The Hartree–Fock weight in cis-HNOH⁺, from energy moments

HNOH⁺ is a chain H–N–O–H′ with dihedral angle τ (0° is cis), with z pointing from N to O and H in the yz plane on the +y side. It has N–H = 1.06 Å, N–O = 1.22 Å, O–H′ = 1.01 Å, ∠HNO = 112°, ∠H′ON = 118° and τ = 0°. Ĥ is the Coulomb Hamiltonian of 8 electrons (8 more are frozen) in 8 orbitals: 5a′² 6a′² 1a″² 7a′² of Hartree–Fock (RHF) in cc-pVDZ, and the 4 virtual combinations closest to the STO-3G space. Its rounded integrals define a finite-basis problem, not the continuum one. Energies are in mEh, with totals counted from E(RHF) = −130.046 Eh. The Fock levels are 5a′ −1187 (39% on O), 6a′ −1022 (60% on O), 1a″ −974 (73% on O), 7a′ −828 (61% on N), 2a″ −213 (73% on N), 8a′ 79 (48% on H′), 9a′ 210 (42% on H) and 10a′ 360 (49% on N). Percentages are uncertified weights of orbitals on atoms and, below, of vectors in excitations i → a of the RHF determinant (only the largest are listed).

ψ is the lowest of 924 ¹A′ states (in Cs), with energy E₀. Bound w = |⟨Φ|ψ⟩|², for the RHF determinant Φ, from its Lanczos coefficients a_k (diagonal) and b_k, which encode its energy moments, and a sharp floor under the second level. Bounds are rounded outwards. Widths are taken from the printed bounds; other table entries, intermediate steps and diagnostics use unrounded values.

As exceptions, (V/D)², the share of the variance and the share of the slack come from the printed numbers.

The second ¹A′ level (89% 7a′² → 2a″²), rounded down, is β = 253. A verified Cholesky factorization of Ĥ − β plus a rank-one term proves that only ψ lies below it (this step needs the whole matrix, and is not timed below). So w is Φ's whole weight below 253. These are the heaviest excitations in ψ, each with the norm V and mean energy D of its part of ĤΦ, and the first-order weight (V/D)² (all uncertified):
excitation | coupling V | energy D | (V/D)² | weight in ψ
1a″² → 2a″² | 159 | 958 | 0.028 | 0.023
1a″ → 2a″ | 0 | – | 0 | 0.0085
6a′ 1a″ → 2a″ 10a′ | 138 | 1492 | 0.0086 | 0.0059
5a′ 1a″ → 2a″ 10a′ | 158 | 1683 | 0.0088 | 0.0055
7a′² → 2a″² | 34 | 339 | 0.010 | 0.0048

Their V² make up 49% of the variance, b₁² = 380.58². With a₁ = 0, Cantelli's inequality gives w ≥ 253²/(253² + 380.58²) ≈ 0.306. Next, a₂ = 1891.39, so the Ritz values are 945.695 ∓ √(945.695² + 380.58²) = −73.71 and 1965.10. As E₀ is below the first, averaging (Ĥ − 1965.10)² in Φ gives w ≤ (380.58² + 1965.10²)/2038.81² ≈ 0.964 (Gauss). For the other side, the pivots of the Lanczos matrix minus β start from d₁ = −253, with d₂ = 1891.39 − 253 + 380.58²/253 = 2210.9. Closing the chain with a* = β + b₂²/d₂ = 253 + 795.08²/2210.9 = 538.9 makes β an eigenvalue, with the levels −133.5, 253 and 2310.8 (Gauss–Radau) and the lowest eigenvector (1, −0.3508, 0.4148). No spectrum with these moments has less weight below β (Chebyshev–Markov–Stieltjes), so w ≥ 1/(1 + 0.3508² + 0.4148²) ≈ 0.772.

Repeating this for 10 steps (6 ms to find a_k and b_k), the lowest levels also enclose E₀ (Lehmann, Ritz). The last column uses the uncertified w = 0.92545:
k | a_k | b_k | d_k | a* | E₀ ≥ | E₀ ≤ | w ≥ | w ≤ | width/(1 − w)
1 | 0 | 381 | −253 | −319 | −572.5 | 0 | 0.306 | 1 | 9.3
2 | 1891 | 795 | 2211 | 539 | −133.6 | −73.7 | 0.772 | 0.964 | 2.6
3 | 2580 | 1440 | 2041 | 1269 | −100.0 | −83.3 | 0.879 | 0.951 | 0.97
4 | 2986 | 1749 | 1717 | 2034 | −94.2 | −87.1 | 0.904 | 0.942 | 0.51
5 | 4150 | 2084 | 2116 | 2306 | −92.2 | −89.0 | 0.914 | 0.935 | 0.28
6 | 4664 | 2215 | 2358 | 2333 | −91.4 | −89.8 | 0.919 | 0.931 | 0.16
7 | 4257 | 1619 | 1923 | 1617 | −90.91 | −90.35 | 0.9228 | 0.9275 | 0.063
8 | 3647 | 1781 | 2031 | 1815 | −90.73 | −90.51 | 0.9242 | 0.9264 | 0.030
9 | 3543 | 1497 | 1728 | 1550 | −90.661 | −90.578 | 0.92490 | 0.92580 | 0.012
10 | 3582 | 1627 | 2032 | 1556 | −90.631 | −90.600 | 0.92522 | 0.92559 | 0.0050

At k = 3, 65% of the slack is in the lower bound, whose spectrum puts 0.085 at 253. The true second level has 0.0011, and the heaviest excited levels have 0.019 at 335 (72% 1a″ → 2a″), 0.0067 at 455 (71% 6a′ 7a′ → 2a″²) and 0.0044 at 812 (51% 1a″² → 2a″²), uncertified. Lowering β to 81 or −22 would leave w ≥ 0.735 or 0.310. Knowing E₀ = −90.61 would give Eckart's w ≥ 253/343.61 ≈ 0.736, and Gordon's w ≤ 1/(1 + (90.61/380.58)²) ≈ 0.947, and then [0.901, 0.935] at k = 2, [0.917, 0.929] at k = 3 and [0.9221, 0.9269] at k = 4.

Varying N–O, with new orbitals each time:
N–O | b₁ | a₂ | b₂ | β | w ≥ (Cantelli) | w at k = 2 | w later | heaviest excitation
1.10 Å | 368 | 2011 | 824 | 301 | 0.400 | [0.821, 0.970] | [0.9420, 0.9469] at k = 6 | 1.9% 1a″² → 2a″²
1.22 Å | 381 | 1891 | 795 | 253 | 0.306 | [0.772, 0.964] | [0.9228, 0.9275] at k = 7 | 2.3% 1a″² → 2a″²
1.40 Å | 394 | 1706 | 814 | 159 | 0.140 | [0.607, 0.954] | [0.8638, 0.8681] at k = 9 | 3.5% 1a″ → 2a″
1.60 Å | 368 | 1457 | 792 | 27 | 0.005 | [0.235, 0.947] | [0.6800, 0.6831] at k = 13 | 14% 1a″ → 2a″
2.00 Å | 300 | 1207 | 683 | −86 | none | [0, 0.948] | [0.1590, 0.1635] at k = 16 | 40% 1a″ 7a′ → 8a′ 2a″

So w falls at each step from 1.10 Å to 2.00 Å.